Quantum bond vibrations in a C₁₈H₁₄ skeleton with two seven-membered rings and one eight-membered ring

In a Su–Schrieffer–Heeger model without Coulomb terms, 18 π electrons in all, each of spin ½, move on 18 carbon atoms, bonded along 1–2–3–4–5–6–7–8–9–10–11–12–1, 4–10, 7–18–17–16–15–14–13–8. The one-electron matrix h has −t on each of the 20 bonds, and each t is the coordinate of its own untruncated oscillator, with the potential (t − 1)²/κ and the quantum ω. In units of an unstrained bond's hopping, κ = 1 and ω = 0.1. Enclose the ground energy E, counted from the free oscillators' zero-point energy.

Bounds are rounded outwards (lower ones down, upper ones up), and both terms of a bond's energy are rounded so as to lower it. The tables' gaps come from the printed numbers.

At t = 1, det(x + h) = x¹⁸ − 20x¹⁶ + 164x¹⁴ − 714x¹² − 4x¹¹ + 1783x¹⁰ + 40x⁹ − 2565x⁸ − 142x⁷ + 2008x⁶ + 212x⁵ − 730x⁴ − 116x³ + 75x² + 10x − 1. The occupied Hückel levels are −2.367, −2.054, −1.675, −1.593, −1.433, −1.331, −0.984, −0.349, −0.069, which give −23.710. A Lewis structure that doubles 1–2, 3–4, 5–6, 7–18, 8–13, 9–10, 11–12, 14–15, 16–17, at t = 2, gives E ≤ −9·3 = −27.

At any geometry the electrons' energy is at least −tr|X|, with X = h − μ, and tr|X| ≤ tr(A + XA⁻¹X)/2 for every matrix A > 0. That is quadratic in the t's, so H lies above a set of softened harmonic oscillators. For μ = 0 and a diagonal A, each atom adds −A/2. A bond gains −ct², with c the mean of 1/A on its two atoms, and its ground energy is −c/(1 − κc) + (ω/2)(√(1 − κc) − 1).
A = 2.5, as in McClelland's bound, gives E ≥ −18·1.25 − 20(0.6667 + 0.0113) = −36.06. Better, take A = 2.4 on the 14 atoms with two bonds and 2.8 on the four atoms with three bonds:
ten bonds of type 2–2: c = 5/12, 1 − κc = 7/12, energy −0.7143 − 0.0119
eight bonds of type 2–3: c = 65/168, 1 − κc = 103/168, energy −0.6311 − 0.0109
two bonds of type 3–3: c = 5/14, 1 − κc = 9/14, energy −0.5556 − 0.01
So E ≥ −(14·2.4 + 4·2.8)/2 − 10·0.7262 − 8·0.642 − 2·0.5656 = −35.9292.

From above, relaxing the bonds to t = 1 + κp, with p the bond order, moves the levels to −3.67, −3.23, −2.72, −2.62, −2.28, −2.14, −1.62, −0.75, −0.24, at an elastic cost of 7.557. From the unrounded levels, that determinant gives E ≤ −30.975, and mixing in states with one phonon and one electron–hole pair gives E ≤ −31.064 (50 ms). The unrounded levels' HOMO–LUMO gap goes from 0.284 to 0.841. The tables give upper minus lower bound relative to the upper bound's gain over Hückel, here 7.354. The choice A = |X|, with μ at the Fermi level, makes the inequality exact at one geometry. At the relaxed one its diagonal is 2.07, 2.13, 2.07, 2.36, 2.04, 2.07, 2.34, 2.38, 2.00, 2.39, 2.00, 2.14, 2.06, 2.12, 2.09, 2.11, 2.10, 2.08. The first two rows are worked above, and the last bound is a separate certificate with a full matrix A.
A | E ≥ | gap
a number | −36.06 | 68%
by number of bonds | −35.9292 | 66%
|X| with every t ≈ 1.59 | no bound: the oscillators are unstable | undefined
|X| at the relaxed geometry | no bound: the oscillators are unstable | undefined
optimized (90 ms) | −31.528 | 6.3%

The optimized A leaves frequencies of 0.12 to 0.80 times ω. Against the determinant it loses 0.553, 13% of that in the potential's minimum and 87% in zero-point energy, while the phonon admixture gains 0.089. Uncertified:
bonds | Hückel p | relaxed t | mean t in the lower bound
1–2 | 0.60 | 1.43 | 1.59
1–12 | 0.66 | 1.80 | 1.62
2–3 | 0.69 | 1.83 | 1.67
3–4 | 0.54 | 1.40 | 1.54
4–5 | 0.58 | 1.73 | 1.55
4–10 | 0.45 | 1.39 | 1.43
5–6 | 0.65 | 1.50 | 1.67
6–7 | 0.61 | 1.75 | 1.58
7–8 | 0.33 | 1.29 | 1.35
7–18 | 0.60 | 1.45 | 1.54
8–9 | 0.68 | 1.80 | 1.67
8–13 | 0.55 | 1.41 | 1.47
9–10 | 0.53 | 1.40 | 1.53
10–11 | 0.60 | 1.74 | 1.57
11–12 | 0.63 | 1.47 | 1.64
13–14 | 0.65 | 1.82 | 1.72
14–15 | 0.62 | 1.44 | 1.52
15–16 | 0.63 | 1.80 | 1.69
16–17 | 0.63 | 1.45 | 1.54
17–18 | 0.63 | 1.80 | 1.68

one change | range of relaxed t | E ≥, relaxed A | E ≥, optimized A | E ≤ | gap
ω = 0.03 | as above | unstable | −31.182 | −31.003 | 2.5%
ω = 0.3 | as above | unstable | −32.398 | −31.214 | 16%
ω = 0.5 | as above | unstable | −33.156 | −31.339 | 24%
ω = 1 | as above | unstable | −34.819 | −31.585 | 41%
κ = 0.1 | 1.03 to 1.07 | −24.503 | −24.501 | −24.441 | 8.2%
κ = 0.2 | 1.06 to 1.14 | −25.294 | −25.286 | −25.172 | 7.8%
κ = 0.3 | 1.09 to 1.21 | −26.083 | −26.067 | −25.903 | 7.5%
κ = 1.2 | 1.34 to 2.03 | unstable | −33.117 | −32.599 | 5.8%
κ = 1.5 | 1.41 to 2.34 | unstable | −35.540 | −34.962 | 5.1%